Ten spin-½ bosons on Haldane's sphere at 2l = 9 with softened Coulomb repulsion, total spin 0

N = 10 spin-½ bosons share the 10 orbitals of one Landau level on a sphere, a finite shell with l = 9/2. That is one flux quantum above the value 2l = N − 2 of the Moore–Read ν = 1 state. With n_m the number of pairs of angular momentum 2l − m (spin triplets for even m, singlets otherwise), and Haldane's pseudopotentials V_m as coefficients,
H = 0.3956 n₀ + 0.3356 n₁ + 0.2979 n₂ + 0.2727 n₃ + 0.2551 n₄ + 0.2426 n₅ + 0.2338 n₆ + 0.2277 n₇ + 0.2239 n₈ + 0.2221 n₉.
These are the rounded values for 1/√(r² + 4) (in units of e²/εℓ) in the n = 0 Landau level, with r the chord in magnetic lengths ℓ and radius √(9/2). There is no neutralizing background. Bound the lowest energy E with total spin S = 0.

Bounds are rounded outwards (lower ones down, upper ones up), and the certificate's constant down. Gaps come from the printed numbers, and the shares of the excess are rounded to sum to 100%.

The 10 numbers n_m ≥ 0 sum to 45, of which S(S + 1)/2 + 3N(N − 2)/8 = 30 are triplets. Spread evenly over the pair states they give 13.592, the mean energy of all 429,429 states with S = S_z = 0. The best S = 0 vector in 147,970 occupation states (61 s) gives E ≤ 12.846. Gaps to the upper bound are given as shares of the 0.746 gained below that mean.

Minimizing ⟨H⟩ over mean n_m, under conditions that every state obeys, bounds E from below. The rank-k density multipole has the square G_k = 10 + 2 Σ R_k(m) n_m ≥ 0, where the 6j symbol in R_k(m) = 10(−1)^m{9/2 9/2 9−m; 9/2 9/2 k} makes it a polynomial in x = (9 − m)(10 − m)/49.5 − 1: R₁ = x, R₂ = (99 x² + 2 x − 33)/64. The spin density gives G′_k = 30 + 2 (Σ_triplet − 3 Σ_singlet) R_k n_m ≥ 0.
With G₁ alone, the minimum 12.484 has n₂ = 225/13, n₃ = 15 and n₄ = 165/13, where R₁ ≈ 0.131, −0.152, −0.394 and G₁ = 0.
With G₁ and G₂ alone, the minimum 12.731 has n₁ = 34/9, n₂ = 30, n₃ = 2/3 and n₉ = 95/9, where R₂ ≈ −0.182, −0.485, −0.485, 1.000 and G₁ = G₂ = 0.
With G₁, …, G₃ alone, the minimum 12.791 has n₁ = 759/52, n₂ ≈ 9.73, n₄ = 96/13, n₅ = 21/52 and n₆ = 567/44, where R₃ ≈ −0.490, −0.261, 0.451, 0.404, 0.092 and G₁ = G₂ = G₃ = 0.
With G₁, …, G₄ alone, the minimum 12.794 has n₀ ≈ 0.242, n₁ = 15, n₂ ≈ 6.95, n₄ = 181/13, n₆ ≈ 5.34 and n₈ = 39/11, where R₄ ≈ 0.126, −0.434, 0.258, −0.020, −0.404, 0.596 and G₁ = G₂ = G₃ = G₄ = 0.
Each row gives the bound, and the multipole that its minimum violates most (relative to its constant term), both from unrounded n_m.
conditions | E ≥ | gap | worst multipole | time
G_k, k ≤ 1 | 12.484 | 49% | G₂ = −29 | <1 ms
G_k, k ≤ 2 | 12.731 | 15% | G₃ = −30 | <1 ms
G_k, k ≤ 3 | 12.791 | 7.4% | G′₁ = −31 | <1 ms
G_k, k ≤ 4 | 12.794 | 7.0% | G′₁ = −35 | 1 ms
all G_k, G′_k | 12.795 | 6.8% | all ≥ 0 | 4 ms
Onsager's choice, subtracting the potential's own multipole expansion, gives 12.792 (gap 7.2%).

A rounded certificate for the full linear program subtracts
0.0492 G₁ + 0.0132 G₂ + 0.0028 G₃ + 0.0004 G₄ + 0.0002 (triplets − 30)
from H, leaving the constant −0.65000 and pair energies ≥ 0.29868. So E ≥ 45·0.29868 − 0.65000 ≥ 12.790. The best trial state's excess of 0.056 over that sits, by unrounded values, in G₂ (43%), G₃ (36%), G₄ (10%), n₃ (3%) and n₂ (3%), with the other 5% in smaller terms. The unrounded certificate, which isn't printed, proves the stronger 12.795.

In all, 12.795 ≤ E ≤ 12.846, with the lower bound from the unrounded certificate.

The mean n_m at each optimum, and the structure factor from all the unrounded n_m (uncertified):
m | x | spread evenly | linear program | best trial
0 | 0.82 | 10.36 | 0.90 | 4.06
1 | 0.45 | 5.67 | 11.76 | 5.69
2 | 0.13 | 8.18 | 11.78 | 11.73
3 | −0.15 | 4.33 | 0 | 4.90
4 | −0.39 | 6.00 | 9.36 | 7.53
5 | −0.60 | 3.00 | 0 | 2.27
6 | −0.76 | 3.82 | 7.66 | 4.81
7 | −0.88 | 1.67 | 3.24 | 1.60
8 | −0.96 | 1.64 | 0.31 | 1.87
9 | −1.00 | 0.33 | 0 | 0.53
G_k/10 for k = 1, …, 9, linear program: 0, 0, 0, 0, 1.59, 1.11, 1.94, 2.09, 1.23.
Best trial: 0.00, 0.18, 0.70, 1.32, 1.36, 1.35, 1.33, 1.47, 1.31.

The same conditions, spin by spin:
S | E ≥ | E ≤
0 | 12.795 | 12.846
1 | 12.795 | 12.844
2 | 12.796 | 12.843
3 | 12.797 | 12.851
4 | 12.799 | 12.852
5 | 12.804 | 12.878
No spin is excluded for the ground state. A Zeeman term −B S_z forces S = 5 when B > 0.079.